TM gap above band 4 of a rectangular photonic crystal of round rods, with plane group pg

Light in the plane of an infinite crystal obeys −∇²E = (2πν)² εE, for the field perpendicular to the plane, where ν is 1 over the vacuum wavelength. The cell is spanned by perpendicular vectors of lengths 1 and 0.8. With centres in fractional coordinates, ε = 16 in discs of radius 0.11 centred at (0, 0) and (0, 1/2); ε = 16 in discs of radius 0.05 centred at (0.35, 0.15) and (0.65, 0.65); and ε = 1 elsewhere. Bound max ν₄(k) and min ν₅(k) over the Brillouin zone.

Bounds, including that on |k|, are rounded outwards (lower ones down, upper ones up). So are the percentages that bound gap/midgap, which come from the printed bounds on ν.

Wave vectors are listed in the reciprocal basis, so exp(2πi G·r) is periodic for integers G = (h, j), and |G|² = h² + 1.5625j². The discs fill f = 2×π×0.11²/0.8 ≈ 0.09503 and 2×π×0.05²/0.8 ≈ 0.01963 of the cell. So ε has mean 2.720 and Fourier coefficients 15 × Σ f F S, where F = 2J₁(x)/x at x = 2π|G| × radius, and S is the mean of exp(−2πi G·r) over the centres. These are the first few, with each entry calculated from unrounded values:

G | G² | x | F | S | coefficient
(1, 0) | 1 | 0.69, 0.31 | 0.941, 0.988 | 1, −0.588 | 1.171
(0, 1) | 1.5625 | 0.86, 0.39 | 0.910, 0.981 | 0, 0 | 0
(1, 1) | 2.5625 | 1.11, 0.50 | 0.855, 0.969 | 0, −0.655 − 0.476i | −0.187 − 0.136i
(2, 0) | 4 | 1.38, 0.63 | 0.779, 0.951 | 1, −0.309 | 1.024
(2, 1) | 5.5625 | 1.63, 0.74 | 0.703, 0.933 | 0, 0.769 + 0.559i | 0.211 + 0.154i
(0, 2) | 6.25 | 1.73, 0.79 | 0.670, 0.925 | 1, −0.309 − 0.951i | 0.872 − 0.259i
(1, 2) | 7.25 | 1.86, 0.85 | 0.625, 0.913 | 1, 0.182 + 0.559i | 0.940 + 0.150i

Write [g] for a function's matrix in the kept plane waves. Ritz's method, with [ε], gives upper bounds. By Cauchy–Schwarz, multiplication by a positive g is at least the operator that is [1/g]⁻¹ on those waves and 0 on the rest. Apply that to g = c − ε, with a constant c > 16. The omitted waves then decouple and see ε = c. So replacing [ε] by c − [1/g]⁻¹ gives lower bounds, so long as each omitted wave has |k + G|² ≥ cν².

Symmetry and time reversal leave 1/4 of the zone, a quadrilateral with corners Γ = (0, 0), X = (1/2, 0), Y = (0, 1/2) and S = (1/2, 1/2). There |k| ≤ 0.8004, so c = (least omitted |G| − 0.8004)²/0.9², rounded down, serves up to ν = 0.9. Where a coarse search puts the edges:

waves | next G² | c | ν₄ at X | ν₅ at Γ | time
15 | 6.25 | 3.56 | ≤ 0.810, no lower bound | ≤ 0.889, no lower bound | 5 ms
47 | 18.0625 | 14.6 | ≤ 0.747, no lower bound | ≤ 0.817, no lower bound | 9 ms
133 | 55.0625 | 54.1 | [0.701, 0.723] | [0.759, 0.775] | 89 ms
353 | 140.5625 | 150 | [0.7152, 0.7187] | [0.7693, 0.7723] | 0.98 s

With 353 waves, the symmetry points and corners have:

k | vacuum ν² | ν₄ | ν₅
Γ | 0, 1 (×2), 25/16 (×2) | [0.653, 0.657] | [0.769, 0.773]
X | 1/4 (×2), 29/16 (×4) | [0.715, 0.719] | [0.771, 0.775]
Y | 0.39 (×2), 1.39 (×4) | [0.628, 0.632] | [0.815, 0.819]
S | 0.64 (×4), 2.64 (×4) | [0.583, 0.587] | [0.843, 0.847]

The quadratic form is convex in k. So on a triangle, the top Ritz value in the centre's four lowest states is greatest at a corner, and bounds ν₄ from above. Five triangles give ν₄ ≤ 0.7469, as the worst cell keeps the better bound that the same test gave on a larger cell, from which it was cut:

corners | its ν there | bound kept from a larger cell
Γ, Y, (1/4, 1/4) | 0.6936, 0.6913, 0.6954 | –
Γ, X, (1/4, 1/4) | 0.6824, 0.7534, 0.6988 | 0.7469 on Γ, X, S
(1/4, 1/4), Y, S | 0.7078, 0.6808, 0.6212 | –
(1/4, 1/4), X, (1/2, 1/4) | 0.6944, 0.7412, 0.6998 | –
(1/4, 1/4), (1/2, 1/4), S | 0.7048, 0.6968, 0.6149 | –

For ν₅, take the lower-bound form, replace it by its tangent in k at the centre, and add a large penalty, of rank four, on its own four lowest states there. The least eigenvalue is then at most ν₅², and concave in k, so it's least at a corner. Five triangles give ν₅ ≥ 0.7387:

corners | its ν there
Γ, (0, 1/4), (1/4, 1/4) | 0.7524, 0.7835, 0.7865
Γ, X, (1/4, 1/4) | 0.7507, 0.7567, 0.7814
(0, 1/4), Y, (1/4, 1/4) | 0.7833, 0.7908, 0.7866
(1/4, 1/4), Y, S | 0.7865, 0.7802, 0.8272
(1/4, 1/4), X, S | 0.7912, 0.7387, 0.8180

Now bisect the worst cell repeatedly, each half keeping its parent's bound if that is better.

triangles | max ν₄ ≤ | min ν₅ ≥ | gap/midgap ≥ | time
2 + 2 | 0.7622 | 0.7081 | not proved | 0.8 s
5 + 5 | 0.7469 | 0.7387 | not proved | 2.5 s
20 + 20 | 0.7189 | 0.7673 | 6.5% | 11 s
20 + 80 | 0.7189 | 0.7693 | 6.7% | 39 s

So 0.7189 < ν < 0.7693 has no TM mode. Conversely ν₄ ≥ 0.7152 at X and ν₅ ≤ 0.7723 at Γ, which encloses both edges and limits the ratio to 7.7%. Before rounding, the cutoff's uncertainty in those two levels makes up nearly all of the enclosures' combined width. Those two Ritz states hold 82% and 81% of their electric energy where ε = 16.

TE modes fill this gap: band 2 runs from below 0.479 at X to above 0.795 at Γ.

With 147 waves and other sizes:

radius | max ν₄ | min ν₅
0.095, 0.035 | [0.823, 0.877] | [0.857, 0.884]
0.105, 0.045 | [0.731, 0.768] | [0.784, 0.808]
0.115, 0.055 | [0.659, 0.683] | [0.719, 0.743]
0.125, 0.065 | [0.601, 0.618] | [0.664, 0.686]